H₂⁺ at a bond length of 1 in a spheroidal cavity: a lower bound from the local energy, built term by term

An electron moves around two fixed nuclei on the z axis: A, of charge 1, at z = −0.5, and B, of charge 1, at z = 0.5. Its distances are a from A and b from B. A hard wall confines it to a + b ≤ 1.5. E is the ground-state energy. In atomic units, without the constant Coulomb energy between A and B,
  H = −∇²/2 + V, with V = −1/a − 1/b.
A large variational calculation gives E ≈ 9.1008 (computed). The task is to prove a lower bound without a basis set.

Use the prolate spheroidal coordinates λ = a + b and μ = a − b, and let p = λ² − μ², so that 1 ≤ λ ≤ 3/2, −1 ≤ μ ≤ 1 and V = −4λ/p. The lowest state is unique and has no nodes, so it is a function of λ and μ that is even in μ. With Δ = ∇²,
  |∇λ|² = 4(λ² − 1)/p, |∇μ|² = 4(1 − μ²)/p, ∇λ·∇μ = 0, Δλ = 8λ/p, Δμ = −8μ/p.

The local energy of φ = exp(−S) is
  W = Hφ/φ = V + ΔS/2 − |∇S|²/2.
For any state ψ of this form, integration by parts gives ⟨ψ|H − W|ψ⟩ = ∫|∇ψ − ψ∇φ/φ|²/2 ≥ 0, so E ≥ inf W (Barta's inequality). Here S must be finite inside the region. It may have cusps, but no kink across a surface, which would add a delta function to W. W is concave in the coefficients of S, so optimizing them is a convex problem with one constraint for each configuration, and only a few constraints are active. Adding a multiple of f to S changes W at the rate Δf/2 − ∇S·∇f. It can raise the best bound by at most its coefficient times the sum of these rates, weighted by the active constraints' Lagrange multipliers. Limits are for ε → 0⁺. Where W diverges, the constraint is that its leading coefficient is not negative, and the rates are those of that coefficient. The rates use the printed coefficients. Multipliers and optimized values are only computed. The multipliers add up to 1, apart from those where W diverges, and negligible ones are left out. “Proved” means that W ≥ the bound, with its denominators cleared, was verified rigorously for all configurations by Bernstein subdivision. Proved bounds are rounded down, and the gaps and their percentages come from the bounds and E as printed.

Start with S = αλ + β ln(1.5 − λ), for which
  W = 4(α − 1)λ/p − 4βλ/(p(1.5 − λ)) − 2β(λ² − 1)/(p(1.5 − λ)²) − 2(α − β/(1.5 − λ))²(λ² − 1)/p.
With β = −1 and α = 0.8, E ≥ 6.6 is proved, which leaves a gap of 2.5 to the computed E.
At the optimum, the active constraints are:
  (1) λ = 1.147, μ = 0 (in the midplane): multiplier 1
  (2) λ = 1.5 − ε, μ = 1 (at the wall, on the axis, 0.25 from B): ε²W → −2β² − 2β, multiplier 1.9
Constraint (1) lies on μ = 0, where
  W = 4(α − 1)/λ − 8β/(λ(3 − 2λ)) − 8β(λ² − 1)/(λ²(3 − 2λ)²) − 2(α − 2β/(3 − 2λ))²(λ² − 1)/λ².

Each new term comes from a scan of simple ones, with constants sized from the variational wave function. Every candidate in turn is added, with all the coefficients roughly optimized, and one is picked by how much of the gap it closes, with a penalty for a long Δf. The other candidates shown are sampled afterwards, favouring those that gain, but leaving out any that beat it or nearly tie. Pairs of the candidates shown are tried too, though some may be skipped. A pair is kept only if it looks clearly better than those tried that include the term picked and have no tiny coefficient. The search also tries dropping a term that it added earlier, or changing any constant in it. These tries are reported only when they are adopted.

Round 1. About 35 candidates are tried for a term γf, including these:
  f = μ²/(1 + λ), Δf = (8(1 − 3μ²)/(1 + λ) − 8λμ²/(1 + λ)² + 8μ²(λ² − 1)/(1 + λ)³)/p.
  f = ln(0.3 + λ + μ) + ln(0.3 + λ − μ), Δf = (8(λ − μ)/(0.3 + λ + μ) + 4(μ² − λ²)/(0.3 + λ + μ)² + 8(λ + μ)/(0.3 + λ − μ) + 4(μ² − λ²)/(0.3 + λ − μ)²)/p.
  f = ln(3 + λ + μ) + ln(3 + λ − μ), Δf = (8(λ − μ)/(3 + λ + μ) + 4(μ² − λ²)/(3 + λ + μ)² + 8(λ + μ)/(3 + λ − μ) + 4(μ² − λ²)/(3 + λ − μ)²)/p.
  f = μ²/(0.5 + μ²), Δf = (8(1 − 3μ²)/(0.5 + μ²) + 8(7μ⁴ − 5μ²)/(0.5 + μ²)² + 32(μ⁴ − μ⁶)/(0.5 + μ²)³)/p.
  f = μ²/(0.2 + μ²), Δf = (8(1 − 3μ²)/(0.2 + μ²) + 8(7μ⁴ − 5μ²)/(0.2 + μ²)² + 32(μ⁴ − μ⁶)/(0.2 + μ²)³)/p.
With all the coefficients optimized again:
  f | rates at (1), (2) | weighted sum | best γ | bound
  μ²/(1 + λ) | 1.4, 0 | 1.4 | 1.2 | 8.37
  ln(0.3 + λ + μ) + ln(0.3 + λ − μ) | −1.9, 0 | −1.9 | −0.34 | 7.34
  ln(3 + λ + μ) + ln(3 + λ − μ) | −0.23, 0 | −0.23 | −8.5 | 8.62
  μ²/(0.5 + μ²) | 6.1, 0 | 6.1 | 0.17 | 7.30
  μ²/(0.2 + μ²) | 15, 0 | 15 | 0.040 | 7.00
Keep ln(3 + λ + μ) + ln(3 + λ − μ), so that S = αλ + β ln(1.5 − λ) + γ(ln(3 + λ + μ) + ln(3 + λ − μ)).
With γ = −8.5, β = −1 and α = 4.89, E ≥ 8.59 is proved, which leaves a gap of 0.51.
At the optimum, the active constraints are:
  (1) λ = 1.263, μ = 0 (in the midplane): multiplier 0.54
  (2) λ = 1, μ = 0.5 (between A and B, 0.25 from B): W = −32γ²/3969 + 16α/3 − 32β/3 + 10384γ/3969 − 16/3, multiplier 0.46
  (3) λ = 1.5 − ε, μ = 0 (at the wall, in the midplane): ε²W → −10β²/9 − 10β/9, multiplier 1.6
Constraint (2) lies on λ = 1, where
  W = 4(α − 2β − 1)/(1 − μ²) + 4γ/((1 − μ²)(4 + μ)) − 4γμ/((1 − μ²)(4 + μ)) + 4γ/((1 − μ²)(4 − μ)) + 4γμ/((1 − μ²)(4 − μ)) − 2γ/(4 + μ)² − 2γ/(4 − μ)² − 2(γ/(4 + μ) − γ/(4 − μ))².

Round 2. About 35 candidates are tried for a term δf, including these:
  f = 1/(4 + μ) + 1/(4 − μ), Δf = (8μ/(4 + μ)² + 8(1 − μ²)/(4 + μ)³ − 8μ/(4 − μ)² + 8(1 − μ²)/(4 − μ)³)/p.
  f = μ⁴/λ², Δf = 24(2μ²/λ² − μ⁴/λ⁴ − 3μ⁴/λ²)/p.
  f = ln(λ), Δf = 4(1/λ² + 1)/p.
  f = λμ², Δf = 8(λ − 2λμ²)/p.
  f = λ/(0.3 + λ), Δf = (8λ/(0.3 + λ) + 8(1 − 2λ²)/(0.3 + λ)² + 8(λ³ − λ)/(0.3 + λ)³)/p.
  f = 1/λ, Δf = −8/(λ³p).
  f = ln(0.3 + λ + μ) + ln(0.3 + λ − μ).
With all the coefficients optimized again:
  f | rates at (1), (2), (3) | weighted sum | best δ | bound
  1/(4 + μ) + 1/(4 − μ) | 0.078, −0.018, 0 | 0.034 | 9.3 | 8.78
  μ⁴/λ² | 0, 2.9, 0 | 1.3 | 0.027 | 8.64
  ln(λ) | −4.0, 5.3, 0 | 0.28 | 0.31 | 8.65
  λμ² | 3.2, 0.51, 0 | 2.0 | 0.16 | 8.87
  λ/(0.3 + λ) | −0.67, 0.95, 0 | 0.075 | 1.3 | 8.65
  1/λ | 3.5, −5.3, 0 | −0.55 | −0.23 | 8.66
  ln(0.3 + λ + μ) + ln(0.3 + λ − μ) | −7.37, 9.24, 0 | 0.27 | 0.54 | 8.68
Keep λμ², so that S = αλ + β ln(1.5 − λ) + γ(ln(3 + λ + μ) + ln(3 + λ − μ)) + δλμ².
With δ = 0.15, γ = −7.4, β = −1 and α = 4.365, E ≥ 8.86 is proved, which leaves a gap of 0.24.
At the optimum, the active constraints are:
  (1) λ = 1.197, μ = 0.4 (0.40 from B): multiplier 0.76
  (2) λ = 1, μ = 0.57 (between A and B, 0.22 from B): multiplier 0.24
  (3) λ = 1.5 − ε, μ = 0 (at the wall, in the midplane): ε²W → −10β²/9 − 10β/9, multiplier 3.4

Round 3. About 30 candidates are tried for a term ηf, including these:
  f = ln(0.5 + μ²), Δf = (8(1 − 3μ²)/(0.5 + μ²) + 16(μ⁴ − μ²)/(0.5 + μ²)²)/p.
  f = μ⁴, Δf = 16(3μ² − 5μ⁴)/p.
  f = ln(λ).
  f = 1/λ.
  f = μ⁴/λ².
  f = μ²/(0.3 + λ), Δf = (8(1 − 3μ²)/(0.3 + λ) − 8λμ²/(0.3 + λ)² + 8μ²(λ² − 1)/(0.3 + λ)³)/p.
  f = μ², Δf = 8(1 − 3μ²)/p.
With all the coefficients optimized again:
  f | rates at (1), (2), (3) | weighted sum | best η | bound
  ln(0.5 + μ²) | −1.0, −7.6, 0 | −2.6 | −0.054 | 8.954
  μ⁴ | 1.9, 3.2, 0 | 2.2 | 0.056 | 8.961
  ln(λ) | −2.03, 5.93, 0 | −0.12 | −0.18 | 8.879
  1/λ | 2.1, −5.9, 0 | 0.18 | 0.079 | 8.874
  μ⁴/λ² | 1.4, 1.9, 0 | 1.5 | 0.046 | 8.911
  μ²/(0.3 + λ) | 0.61, −3.5, 0 | −0.38 | −0.12 | 8.898
  μ² | 0.61, −3.1, 0 | −0.28 | −0.14 | 8.896
Keep μ⁴, so that S = αλ + β ln(1.5 − λ) + γ(ln(3 + λ + μ) + ln(3 + λ − μ)) + δλμ² + ημ⁴.
With η = 0.056, δ = 0.19, γ = −6.9, β = −1 and α = 4.102, E ≥ 8.959 is proved, which leaves a gap of 0.14.
At the optimum, the active constraints are:
  (1) λ = 1.178, μ = 0 (in the midplane): multiplier 0.58
  (2) λ = 1.169, μ = 0.61 (0.28 from B): multiplier 0.33
  (3) λ = 1, μ = 0.76 (between A and B, 0.12 from B): multiplier 0.09
  (4) λ = 1.5 − ε, μ = 1 (at the wall, on the axis, 0.25 from B): ε²W → −2β² − 2β, multiplier 2.2

Round 4. About 30 candidates are tried for a term ζf, including these:
  f = λ⁴, Δf = 16(5λ⁴ − 3λ²)/p.
  f = ln(1.8 − λ), Δf = (4(1 − λ²)/(1.8 − λ)² − 8λ/(1.8 − λ))/p.
  f = μ²/(0.3 + λ).
  f = μ².
  f = 1/λ², Δf = 8(1/λ² − 3/λ⁴)/p.
  f = μ²/(0.2 + μ²).
With all the coefficients optimized again:
  f | rates at (1), (2), (3), (4) | weighted sum | best ζ | bound
  λ⁴ | 3.0, 6.2, 38, 0 | 7.2 | 0.013 | 9.036
  ln(1.8 − λ) | 0.11, −0.40, −12, 0 | −1.1 | −0.092 | 9.042
  μ²/(0.3 + λ) | 2.0, −1.7, −14, 0 | −0.66 | −0.11 | 9.018
  μ² | 2.9, −3.0, −13, 0 | −0.48 | −0.13 | 9.014
  1/λ² | 2.9, 3.5, −19, 0 | 1.1 | 0.038 | 8.993
  μ²/(0.2 + μ²) | 14, −5.8, −8.4, 0 | 5.5 | 0.00062 | 8.963
Keep ln(1.8 − λ), so that S = αλ + β ln(1.5 − λ) + γ(ln(3 + λ + μ) + ln(3 + λ − μ)) + δλμ² + ημ⁴ + ζ ln(1.8 − λ).
With ζ = −0.09, η = 0.056, δ = 0.205, γ = −6.6, β = −0.9971 and α = 3.8373, E ≥ 9.039 is proved, which leaves a gap of 0.062.
At the optimum, the active constraints are:
  (1) λ = 1.156, μ = 0 (in the midplane): multiplier 0.68
  (2) λ = 1, μ = 0.67 (between A and B, 0.17 from B): multiplier 0.2
  (3) λ = 1.26, μ = 0.67 (0.30 from B): multiplier 0.11
  (4) λ = 1.432, μ = 1 (on the axis, 0.22 from B): multiplier 0.01

Round 5. About 11 candidates are tried for a term κf, including these:
  f = μ²/(0.5 + μ²).
  f = ln(1.3 − μ²), Δf = (8(3μ² − 1)/(1.3 − μ²) + 16(μ⁴ − μ²)/(1.3 − μ²)²)/p.
  f = ln(1.3 + μ) + ln(1.3 − μ), Δf = (−8μ/(1.3 + μ) − 4(1 − μ²)/(1.3 + μ)² + 8μ/(1.3 − μ) − 4(1 − μ²)/(1.3 − μ)²)/p.
  f = ln(0.5 + μ²).
  f = μ⁴/λ².
  f = 1/(1.3 + μ) + 1/(1.3 − μ), Δf = (8μ/(1.3 + μ)² + 8(1 − μ²)/(1.3 + μ)³ − 8μ/(1.3 − μ)² + 8(1 − μ²)/(1.3 − μ)³)/p.
One more from the sample is left out, because its weighted sum of rates is unreliable.
With all the coefficients optimized again:
  f | rates at (1), (2), (3), (4) | weighted sum | best κ | bound
  μ²/(0.5 + μ²) | 6.0, −8.3, −4.0, −1.7 | 2.0 | 0.0066 | 9.050
  ln(1.3 − μ²) | −2.3, 3.7, 1.8, 25 | −0.38 | −0.027 | 9.049
  ln(1.3 + μ) + ln(1.3 − μ) | −1.77, 3.63, 1.76, 11.0 | −0.17 | −0.11 | 9.055
  ln(0.5 + μ²) | 6.0, −12, −5.7, −5.1 | 1.0 | 0.014 | 9.051
  μ⁴/λ² | 0, −2.4, 1.9, 35 | 0.079 | no gain (meaning under about 1% of what is left to gain)
  1/(1.3 + μ) + 1/(1.3 − μ) | 2.7, −2.7, −1.3, −42 | 0.73 | 0.016 | 9.051
Keep ln(1.3 + μ) + ln(1.3 − μ), so that S = αλ + β ln(1.5 − λ) + γ(ln(3 + λ + μ) + ln(3 + λ − μ)) + δλμ² + ημ⁴ + ζ ln(1.8 − λ) + κ(ln(1.3 + μ) + ln(1.3 − μ)).
With κ = −0.11, ζ = −0.12, η = 0.034, δ = 0.18, γ = −6.08, β = −0.9949 and α = 3.5484, E ≥ 9.054 is proved, which leaves a gap of 0.047.
The search went further, but those steps are left out, as each gained little or was not proved.

In all, S = 3.5484λ − 0.9949 ln(1.5 − λ) − 6.08(ln(3 + λ + μ) + ln(3 + λ − μ)) + 0.18λμ² + 0.034μ⁴ − 0.12 ln(1.8 − λ) − 0.11(ln(1.3 + μ) + ln(1.3 − μ))
gives E ≥ 9.054. The gap is 1.9% of the first one. Optimized, all the terms give 9.055, and leaving out one that was added earlier would give:
  without ln(3 + λ + μ) + ln(3 + λ − μ): 8.62
  without λμ²: 8.81
  without μ⁴: 9.031
  without ln(1.8 − λ): 8.975